Ground-state bootstrap of coupled anharmonic modes

On the whole of ℝ², with ħ = 1, H = ½(p_x² + p_y²) + V and
  V = 0.5x² + 0.1x⁴ + 0.5y² + 0.5y⁴ + x²y + 0.25y.
Bound the ground energy E₀ on both sides.

Bounds, including derived ones, are rounded outwards (lower ones down, upper ones up). Widths, growth factors and percentages come from the printed numbers, and keep two significant digits.

The ground state is invariant under x → −x. The partial derivatives of V are
  V_x = 0.4x³ + 2xy + x
  V_y = 2y³ + x² + y + 0.25
Stationarity, ⟨[H, O]⟩ = 0, gives
  O = xp_x: ⟨p_x²⟩ = 0.4⟨x⁴⟩ + 2⟨x²y⟩ + ⟨x²⟩
  O = yp_y: ⟨p_y²⟩ = 2⟨y⁴⟩ + ⟨x²y⟩ + ⟨y²⟩ + 0.25⟨y⟩
  O = p_y: 2⟨y³⟩ + ⟨x²⟩ + ⟨y⟩ + 0.25 = 0
So E₀ = ⟨ε⟩, with ε = 0.3x⁴ + 1.5y⁴ + 2.5x²y + x² + y² + 0.375y.

Every state has ⟨O†O⟩ ≥ 0, and the ground state also has ⟨O†[H, O]⟩ ≥ 0, as O cannot lower its energy. For O = ∂_x + W, with a polynomial W, these are ⟨P⟩ ≥ 0 and ⟨N⟩ ≥ 0, where
  P = xV_x + W² − W_x, N = ½V_xx − 2WV_x + 0.5|∇W|², and likewise in the other variables.

From below:
  O = ∂_x + 0.91x + 0.44xy: P₁ = 0.4x⁴ + 0.1936x²y² + 2.8008x²y + 1.8281x² − 0.44y − 0.91
  O = ∂_y + 0.21 + 1.2y + 0.43x² − 0.38y²: P₂ = 0.1849x⁴ − 0.3268x²y² + 2.1444y⁴ + 2.032x²y − 0.912y³ + 0.1806x² + 2.2804y² + 1.514y − 1.1559
  ε − 0.5P₁ − 0.5P₂ = 0.00755x⁴ + 0.0666x²y² + 0.4278y⁴ + 0.0836x²y + 0.456y³ − 0.00435x² − 0.1402y² − 0.162y + 1.03295
This equals 0.98 + Σ vᵀGv, where the positive pivots of G's Gaussian elimination show that it is a sum of squares:
  v = (y², x², y, 1), G = [0.4278, 0.0203, 0.228, −0.14; 0.0203, 0.00755, 0.0208, −0.010675; 0.228, 0.0208, 0.1398, −0.081; −0.14, −0.010675, −0.081, 0.05295], pivots ≈ 0.43, 0.0066, 0.0032, 0.0046
  v = (xy, x), G = [0.026, 0.021; 0.021, 0.017], pivots ≈ 0.026, 3.8×10⁻⁵
Hence E₀ ≥ 0.98.

From above:
  O = ∂_x + 1.8x: N₃ = −1.44x⁴ − 7.2x²y − 3x² + y + 2.12
  O = ∂_y + 3.1y: N₄ = −12.4y⁴ − 6.2x²y − 3.2y² − 1.55y + 5.305
  −ε − 0.24N₃ − 0.14N₄ + 0.04V_y = 0.0456x⁴ + 0.236y⁴ + 0.096x²y + 0.08y³ − 0.24x² − 0.552y² − 0.358y − 1.2415
This equals −2 + vᵀGv:
  v = (y², x², y, 1), G = [0.236, 0, 0.04, −0.31; 0, 0.0456, 0.048, −0.12; 0.04, 0.048, 0.068, −0.179; −0.31, −0.12, −0.179, 0.7585], pivots ≈ 0.24, 0.046, 0.011, 0.036
Hence E₀ ≤ 2.

Give weight 1 to x and y and weight 2 to each momentum. Both conditions, for all O up to a total weight, and stationarity, for products of two such O, form a semidefinite program in the moments. Its least and greatest ⟨H⟩ bound E₀, and its duals are checked exactly. The width between the bounds is relative to the zero-point energy, E₀ − min V ≈ 1.15.

constraints | free moments | lower | upper | width | seconds
⟨V⟩ with position moments only | 8 | −0.0297 | none | — | 0.02
weight 2, without ⟨O†[H, O]⟩ ≥ 0 | 7 | 1.001 | none | — | 0.02
weight 2 (8 operators) | 10 | 1.001 | 1.819 | 0.71 | 0.03
weight 3 (16 operators) | 20 | 1.1175 | 1.168 | 0.044 | 0.06
weight 4 (30 operators) | 30 | 1.123568 | 1.12444 | 7.6×10⁻⁴ | 0.2
weight 5 (50 operators) | 48 | 1.12362554 | 1.1236269 | 1.2×10⁻⁶ | 0.6
weight 6 (80 operators) | 65 | 1.12362564 | 1.12362565 | 8.7×10⁻⁹ | 2

Trial states give E₀ ≤ 1.165 (Hartree product) and E₀ ≤ 1.12362565 (44 oscillator states a variable). The bootstrap's upper bound passes the first at weight 4.

With constraints left out at weight 4, each bound's distance from the opposite end of the best interval, [1.12362564, 1.12362565], grows by the factor in brackets:

restriction | lower | upper
no O above weight 2 mixes variables | 1.12266 (×17) | 1.147 (×29)
⟨O†O⟩ only without momenta | 0.966 (×2700) | 1.217 (×110)
⟨O†[H, O]⟩ ≥ 0 only to weight 3, stationarity kept | 1.1182 (×94) | 1.163 (×48)
⟨O†O⟩ only to weight 3 | 1.1224 (×21) | 1.1333 (×12)
no O of weight 4 acts on x | 1.1218 (×32) | 1.1310 (×9.1)

The same constraints bound other means. The further columns are uncertified.

mean of | certified at weight 4 | a loose optimum at weight 2, without ⟨O†[H, O]⟩ ≥ 0 | Hartree product state
y | [−0.2954, −0.2941] | −0.28 | −0.27
x² | [0.5987, 0.6030] | 0.70 | 0.50
y² | [0.3958, 0.3974] | 0.47 | 0.37
x²y² | [0.3221, 0.3262] | 0.37 | 0.18
x⁴ | [1.072, 1.085] | 0.90 | 0.70
p_x² | [0.4636, 0.4651] | 0.40 | 0.51

O = x − 0.31xy − 0.01x³ has zero mean, ⟨O[H, O]⟩ ≤ 0.6194 and ⟨O²⟩ ≥ 0.7791, so E₁ − E₀ ≤ 0.796 (diagonalization gives 0.789). A Gaussian with variances 0.48 and 0.28, centred at (0, −0.26), gives E₀ ≤ 1.1767, above the best upper bound by 4.6% of the zero-point energy. The harmonic approximation min V + ½Σω, with min V ≈ −0.030 and ω ≈ 0.74, 1.14, gives 0.91, which is provably too low.